Ground-state energy of a 3:1 mixture of point ions with Z = 1 and 26 in 3 dimensions

Classical point ions of the species P and Q, with charges Z = 1 and 26, fill space in the proportions 3:1. The pair energy is Z_i Z_j/r. A rigid background of charge density −1 neutralizes them, so a formula unit takes the volume 29. Bound E₀, the infimum of the energy per formula unit P₃Q over all periodic arrangements, with any cell.

Bounds are rounded outwards (lower ones down, upper ones up). Gaps and other differences come from the printed bounds.

Spread each charge over a ball of radius a. That can only lower the repulsions, and the smeared system's field energy is nonnegative. Undoing the self-energy and the change in the background's attraction leaves −3Z²/(5a) − 2πZa²/5 per particle (Onsager, Lieb and Narnhofer). With one radius for all, the best volume is ΣZ²/ΣZ = 679/29, so a = 1.775 and E₀ ≥ −344.34 (bounds use the unrounded a). It's better to let each cover just the background that it neutralizes, which gives −0.9Z²/a:
species | a | bound per particle | number
P | 0.62035 | −1.4508 | 3
Q | 1.8378 | −331.0506 | 1
The sum is E₀ ≥ −335.403.

Neutral crystals can coexist as thick slabs, and their energies add. The table gives Ewald energies per particle. It has the pure crystals and the best compounds tried (overall or for this composition), whose free parameters are tuned within a range.
formula | structure type | if unmixed | change | value, at most
P | bcc | – | – | −1.4442
Q | bcc | – | – | −329.5531
PQ | rock salt | −165.4987 | −0.42 | −165.9220
PQ | NiAs (c/a = 1.63) | −165.4987 | −0.42 | −165.9216
P₃Q | BiF₃ | −83.4714 | −0.048 | −83.5189
P₃Q | Cr₃Si | −83.4714 | −0.027 | −83.4987
P₃Q | Na₃As (c/a = 1.6) | −83.4714 | 0.35 | −83.1196
The lowest combination with the right composition is 2 P + PQ, with E ≤ −334.732. Here PQ is Fm-3m with a = 4.762, P at (0, 0, 0), Q at (1/2, 1/2, 1/2). This state is 0.671 above the better smearing bound. Overlaps account (from unrounded values) for 0.6% (P–P), under 0.1% (P–Q) and 24.9% (Q–Q), and field energy for the rest.

More generally, replace each pair energy by a smooth h_ij(r) that is no larger. If the matrix of Fourier transforms ĥ_ij(k) is positive semidefinite, the sum of h over all pairs and self-pairs is a sum of squares over k, so keeping k = 0 alone gives E₀ ≥ [Σ n_i n_j ∫(h_ij − v_ij)/29 − Σ n_i h_ii(0)]/2, where n = 3, 1 and v_ij is the true pair energy. A semidefinite program takes h_ij as a Gaussian-smoothed pair energy plus a polynomial in r² times a Gaussian, and interval arithmetic verifies it. Its dual is the relaxed optimum, a set of neighbour shells (uncertified, and counted only above 0.02 neighbours) that no crystal need have. The uniform balls aren't among these functions, which is why a low degree can do worse. The table has the nearest shell of each kind of pair. Gaps are relative to the size of the upper bound.
method | P around P | Q around P | Q around Q | lower bound | gap | seconds (per Gaussian width)
one radius | – | – | – | −344.34 | 2.9% | –
own radii | – | – | – | −335.403 | 0.20% | –
degree 3 | 20.2 at 1.25 | – | – | −338.09 | 1.0% | 0.8
degree 7 | 2.07 at 1.10 | 4.79 at 2.31 | 12.6 at 3.46 | −335.261 | 0.16% | 1.1
degree 15 | 1.25 at 1.10 | 4.89 at 2.30 | 12.2 at 3.46 | −335.176 | 0.13% | 2.4
degree 25 | 1.29 at 1.10 | 4.87 at 2.29 | 12.2 at 3.46 | −335.169 | 0.13% | 4.8
So −335.169 ≤ E₀ ≤ −334.732. For comparison, P has 8 P around P at 1.09; PQ has 12 P around P at 3.37, 6 Q around P at 2.38 and 12 Q around Q at 3.37.

Do the species mix? For one species with Z = 1 at density 1, the same method proves an energy ε of at least −1.4481065 per particle. By scaling, a fully separated state, whatever its crystals, has E ≥ Σ n Z^(5/3) ε ≥ −334.782, and the pure crystals above give E ≤ −333.885. No trial state here is below −334.782, so the bounds only show that mixing saves at most 1.284 per formula unit.